Two coupled potential curves

(a) A particle on the line with two internal states has H = −d²/dx² + [[V₁, C], [C, V₂]] (ħ²/2m = 1), with V₁ = 4x², V₂ = 4x² − 2x and C = x. Enclose its lowest energy E₀.
(b) As in (a), with V₂ = 4x² − 2x + 1.

Bounds are rounded outwards (lower ones down, upper ones up). Gaps and percentages come from the rounded numbers as printed.

(a) Each channel obeys −d²/dx² ≥ W′ − W² with a W of its own. So with Uᵢ = Vᵢ + Wᵢ′ − Wᵢ², H ≥ E if U₁ > E and (U₁ − E)(U₂ − E) ≥ C² everywhere.

Take W₁ = W₂ = 5x/3 − 1/3, and E = 1. Then
  U₁ − E = 11x²/9 + 10x/9 + 5/9 = (5/9)(x + 1)² + 2x²/3
  U₂ − E = 11x²/9 − 8x/9 + 5/9
  (U₁ − E)(U₂ − E) − C² = 121x⁴/81 + 22x³/81 − 17x²/27 + 10x/81 + 25/81 = (121/81)(x² + x/11 − 1/4)² + (31/729)(x + 9/4)² + 91x²/1458
so E₀ ≥ 1.

Take W₁ = 3x/2 and W₂ = 7x/4 − 1/2, and E = 6/5. Then
  U₁ − E = 7x²/4 + 3/10
  U₂ − E = 15x²/16 − x/4 + 3/10
  (U₁ − E)(U₂ − E) − C² = 105x⁴/64 − 7x³/16 − 31x²/160 − 3x/40 + 9/100 = (x − 2/5)²[(105/64)(x + 4/15)² + 515/4128] + (1/430)(x − 47/10)²
so E₀ ≥ 6/5 = 1.2.

Upper bound. Put exp(−a(x − bᵢ)²/2) in channel i, with overlap exp(−a(b₁ − b₂)²/4). For a = 2, b₁ = 1/3 and b₂ = 1/3, the channels' energies are 1 + 1 + 4/9 = 22/9 and 1 + 1 − 2/9 = 16/9, and their coupling is 1/3. So E₀ ≤ 19/9 − √((1/3)² + 1/9) = 19/9 − √2/3 < 1.64.

So 1.20 ≤ E₀ ≤ 1.64, a gap of 22% of the height above the lower adiabatic curve's minimum (2.00). Numerically (uncertified) E₀ ≈ 1.636. On the same scale the lower bounds 1.00 and 1.20 miss it by 32% and 22%, and the upper by 0.20%.

(b) Take W₁ = W₂ = 5x/3 − 1/6, and E = 7/5. Then
  U₁ − E = 11x²/9 + 5x/9 + 43/180 = (11/9)(x + 5/22)² + 29/165
  U₂ − E = 11x²/9 − 13x/9 + 223/180
  (U₁ − E)(U₂ − E) − C² = 121x⁴/81 − 88x³/81 + x²/270 + 139x/405 + 9589/32400 = (121/81)(x² − 4x/11 − 1/5)² + (109/270)(x + 17/109)² + 29611/130800
so E₀ ≥ 7/5 = 1.4.

Take W₁ = 7x/4 and W₂ = 2x − 1/2, and E = 13/8. Then
  U₁ − E = 15x²/16 + 1/8
  U₂ − E = 9/8
  (U₁ − E)(U₂ − E) − C² = 7x²/128 + 9/64
so E₀ ≥ 13/8 = 1.625.

For a = 2, b₁ = 0 and b₂ = 1/2, the channels' energies are 1 + 1 = 2 and 1 + 1 + 1 = 3, and their coupling is e^(−1/8)/4. So E₀ ≤ 5/2 − √((1/2)² + e^(−1/4)/16) < 1.954.

So 1.625 ≤ E₀ ≤ 1.954, a gap of 17% of the height above the lower adiabatic curve's minimum (1.93). Numerically (uncertified) E₀ ≈ 1.9332. On the same scale the lower bounds 1.400 and 1.625 miss it by 28% and 16%, and the upper by 1.1%.